Weighted Anderson clusters for the spin-(1, ½) Heisenberg asymmetric sawtooth chain

Each cell n ∈ ℤ has spins aₙ and bₙ of lengths 1 and ½ (ħ = 1), and

H = Σₙ [−aₙ·bₙ + 0.75 bₙ·aₙ₊₁ + aₙ·aₙ₊₁].

Bound the ground-state energy per cell, e, by sharing each coupling among its copies in a finite cluster, equally and then optimally.

Gaps and percentage ranges come from the printed, rounded bounds, and the ranges are rounded outwards (lower ends down, upper ends up).

If the translates of K add up to H, then e is at least K's lowest level. All bounds are verified and rounded outwards. On the consecutive sites a₁, b₁, a₂, equal shares give

K = −a₁·b₁ + (3/4) b₁·a₂ + a₁·a₂.

For total spin ½, with a₁ + b₁ of length ½ or 3/2, the matrix is [[−1/12, −√2/12], [−√2/12, −67/24]]. The sectors of K begin at −(23 + √473)/16 ≈ −2.797 for total spin ½ (2 multiplets), (1 − √569)/16 ≈ −1.428 for 3/2 (2) and 0.875 for 5/2 (1). So e ≥ −2.797.

On the consecutive sites a₁, b₁, a₂, b₂, a₃ (written a₁…a₃), equal shares give

K = −(1/2) (a₁·b₁ + a₂·b₂) + (3/8) (b₁·a₂ + b₂·a₃) + (1/2) (a₁·a₂ + a₂·a₃).

The sectors of K begin at −1.845 for total spin 0 (4 multiplets), −2.4643 for 1 (9), −1.874 for 2 (8), −0.750 for 3 (4) and 0.875 for 4 (1). So e ≥ −2.465.

The lowest multiplet has ⟨a₁·b₁⟩ = 0.498 and ⟨a₂·b₂⟩ = 0.481; ⟨b₁·a₂⟩ = −0.65 and ⟨b₂·a₃⟩ = −0.86; ⟨a₁·a₂⟩ = −1.415 and ⟨a₂·a₃⟩ = −1.399. To first order, moving part of a positive coupling to a copy with a higher mean, or of a negative coupling to a copy with a lower mean, raises the level. Optimizing and rounding gives

K = −0.2 a₁·b₁ − 0.8 a₂·b₂ + 0.7 b₁·a₂ + 0.05 b₂·a₃ + 0.5 a₁·a₂ + 0.5 a₂·a₃.

The sectors of K begin at −1.916 for total spin 0, −2.4325 for 1, −1.994 for 2, −0.854 for 3 and 0.875 for 4. So e ≥ −2.433. This cluster's −2.432 in the table below uses the shares before rounding.

Matrix-product states of bond dimension χ give e ≤ −2.200 (χ = 2), −2.254 (χ = 4), −2.281 (χ = 8), −2.286 (χ = 16), −2.287 (χ = 32) and −2.288 (χ = 48). For 10 of the 16 clusters tried, picked by their results, the table has the lower bound with equal shares, that level's total spin, and the bound with optimized shares. A gap is the distance to −2.288 as a fraction of |e| ≈ 2.288.

cluster | spins | states | equal shares | total spin | gap | optimized | gap | time
a₁b₁a₂ | 3 | 18 | −2.797 | ½ | 22% | −2.797 | 22% | 0.01 s
a₁…b₂ | 4 | 36 | −2.797 | 0 | 22% | −2.797 | 22% | 0.01 s
a₁…a₃ | 5 | 108 | −2.465 | 1 | 7.7% | −2.432 | 6.3% | 0.02 s
a₁…b₃ | 6 | 216 | −2.426 | 3/2 | 6.0% | −2.384 | 4.2% | 0.07 s
a₁…a₄ | 7 | 648 | −2.445 | ½ | 6.9% | −2.379 | 4.0% | 0.1 s
a₁…b₄ | 8 | 1296 | −2.430 | 0 | 6.2% | −2.378 | 3.9% | 0.2 s
b₁…b₅ | 9 | 2592 | −2.409 | ½ | 5.3% | −2.364 | 3.3% | 0.3 s
a₁…a₅ | 9 | 3888 | −2.389 | 1 | 4.4% | −2.339 | 2.2% | 0.6 s
a₁…b₅ | 10 | 7776 | −2.365 | 3/2 | 3.4% | −2.328 | 1.7% | 2 s
b₁…b₆ | 11 | 15552 | −2.368 | 1 | 3.5% | −2.328 | 1.7% | 5 s

So −2.328 ≤ e ≤ −2.288. The lower bound comes from the row b₁…b₆, whose shares are listed below. The cluster b₁…b₅, which cuts a₁·b₁, a₁·a₂ on the left and b₅·a₆, a₅·a₆ on the right, leaves an optimized gap of 0.076, which is 1.5 times the 0.051 of a₁…a₅, which cuts b₀·a₁, a₀·a₁ on the left and a₅·b₅, a₅·a₆ on the right. On b₁…b₅ optimizing gains 0.045. With the rest kept equal, reweighting aₙ·bₙ alone recovers 14% of the unrounded gain; bₙ·aₙ₊₁ alone, 37%; aₙ·aₙ₊₁ alone, 28% (separate gains need not add up).

On b₁…b₆, the rounded shares below, listed from left to right, prove e ≥ −2.328. At the optimum, some state of the lowest level gives all copies of a term one mean. The means are uncertified.

term | copies' means at equal shares | new shares | common mean at the optimum | trial state
aₙ·bₙ | 0.49, 0.48, 0.48, 0.48, 0.44 | 0.11, −0.07, −0.35, −0.39, −0.3 | 0.480 | 0.479
bₙ·aₙ₊₁ | −0.85, −0.69, −0.72, −0.67, −0.81 | 0, 0.18, 0.27, 0.24, 0.06 | −0.740 | −0.734
aₙ·aₙ₊₁ | −1.41, −1.25, −1.25, −1.43 | 0.15, 0.33, 0.34, 0.18 | −1.292 | −1.259

The classical energy is −1.875, so fluctuations deepen it by 22.0 to 24.2%. Linear spin-wave theory gives −2.2581, above [−2.328, −2.288].

With coupling J on aₙ·aₙ₊₁, the cluster a₁…a₃ has these rounded best shares. The upper bounds use χ ≤ 16.

J | equal-share bound | shares of aₙ·bₙ | bₙ·aₙ₊₁ | aₙ·aₙ₊₁ | e ≥ | e ≤
0.25 | −1.441 | −0.4, −0.6 | 0.52, 0.23 | 0.12, 0.13 | −1.432 | −1.374
0.5 | −1.774 | −0.25, −0.75 | 0.5, 0.25 | 0.25, 0.25 | −1.759 | −1.670
1.5 | −3.177 | −0.5, −0.5 | 0.75, 0 | 0.75, 0.75 | −3.125 | −2.924
2 | −3.900 | 0, −1 | 0.75, 0 | 1, 1 | −3.834 | −3.574